A stack of three layers of electrons

Fermions with the Coulomb interaction fill parallel planes, each with density 1/(πr_s²) and a neutralizing background in that plane, with no tunnelling. In Hartree units, we bound the ground-state energy per particle, ε, for d = 20, 50 and 80.

Layer | Height z | Charge | r_s | Flavours | Principal masses
1 | 0 | −1 | 60 | 6 | 1, 5
2 | d | −1 | 40 | 2 | 1
3 | 2d | −1 | 30 | 6 | 1, 4

Bounds on ε are rounded outwards (lower ones down, upper ones up). Gaps and the trial's gain come from the printed numbers.

A layer with ν flavours has kinetic energy at least t = 1/(ν m r_s²), and its Fermi sea has the exchange energy −8/(3π√ν r_s), with m the masses' geometric mean and exchange reduced by the ellipse. From above, each layer is independently a sea, a polarized sea or a crystal (a polarized determinant of Gaussians on a triangular lattice). Let x be its share of the particles.

Layer | Share x | t | Exchange | Best state | Kinetic | Potential
1 | 4/29 | 0.0000207 | −0.00555 | crystal | 0.000751 | −0.01766
2 | 9/29 | 0.000312 | −0.0150 | crystal | 0.00205 | −0.02602
3 | 16/29 | 0.0000926 | −0.0112 | crystal | 0.00228 | −0.03470
So Σxt = 0.00015 and ε ≤ −0.0276.

From below (Onsager, Lieb–Narnhofer), smear each charge of layer i, and its background, over a ball of radius Rᵢ, and let zᵢⱼ be the layers' distances. By Newton's theorem that can only lower repulsion. The smeared energy is positive, once the self-energies 3x/(5R) are added. A sheet's potential is −2πn|z|, so unsmearing the backgrounds costs xᵢ⟨|zᵢⱼ + h − h′| − zᵢⱼ⟩/r_s,j² for each ordered pair of layers, h and h′ being heights in their balls. Within a layer that's 18xR/(35r_s²). For hollow shells 3/5 and 18/35 become 1/2 and 2/3.

d = 20 | 1 | 2 | 3
R | 37 | 29 | 28
R/r_s | 0.62 | 0.73 | 0.93
self-energy | 0.00224 | 0.00642 | 0.01182
own background | 0.00073 | 0.00289 | 0.00883
The overlap 2–3 (29 + 28 > 20) costs 0.00165, 1–2 (37 + 29 > 20) costs 0.00067 and 1–3 (37 + 28 > 40) costs 0.00008. So ε ≥ 0.00015 − 0.02048 − 0.01245 − 0.00240, which certifies −0.0352.

d = 50 | 1 | 2 | 3
R | 52 | 40 | 32
R/r_s | 0.87 | 1.0 | 1.1
self-energy | 0.00159 | 0.00466 | 0.01034
own background | 0.00102 | 0.00399 | 0.01009
The overlap 1–2 (52 + 40 > 50) costs 0.00014 and 2–3 (40 + 32 > 50) costs 0.00007. So ε ≥ 0.00015 − 0.01659 − 0.01510 − 0.00021, which certifies −0.0318.

d = 80 | 1 | 2 | 3
R | 63 | 43 | 32
R/r_s | 1.1 | 1.1 | 1.1
self-energy | 0.00131 | 0.00433 | 0.01034
own background | 0.00124 | 0.00429 | 0.01009
The overlap 1–2 costs less than 0.00001. So ε ≥ 0.00015 − 0.01598 − 0.01562 − 0.00001, which certifies −0.0315.

ε ≥ | d = 20 | d = 50 | d = 80
equal shells | −0.0370 (R = 23) | −0.0335 (R = 29) | −0.0335 (R = 30)
unequal shells | −0.0368 | −0.0330 | −0.0328
unequal balls | −0.0352 | −0.0318 | −0.0315
best gap/0.0278, the trial's gain over Σxt | 27% | 15% | 14%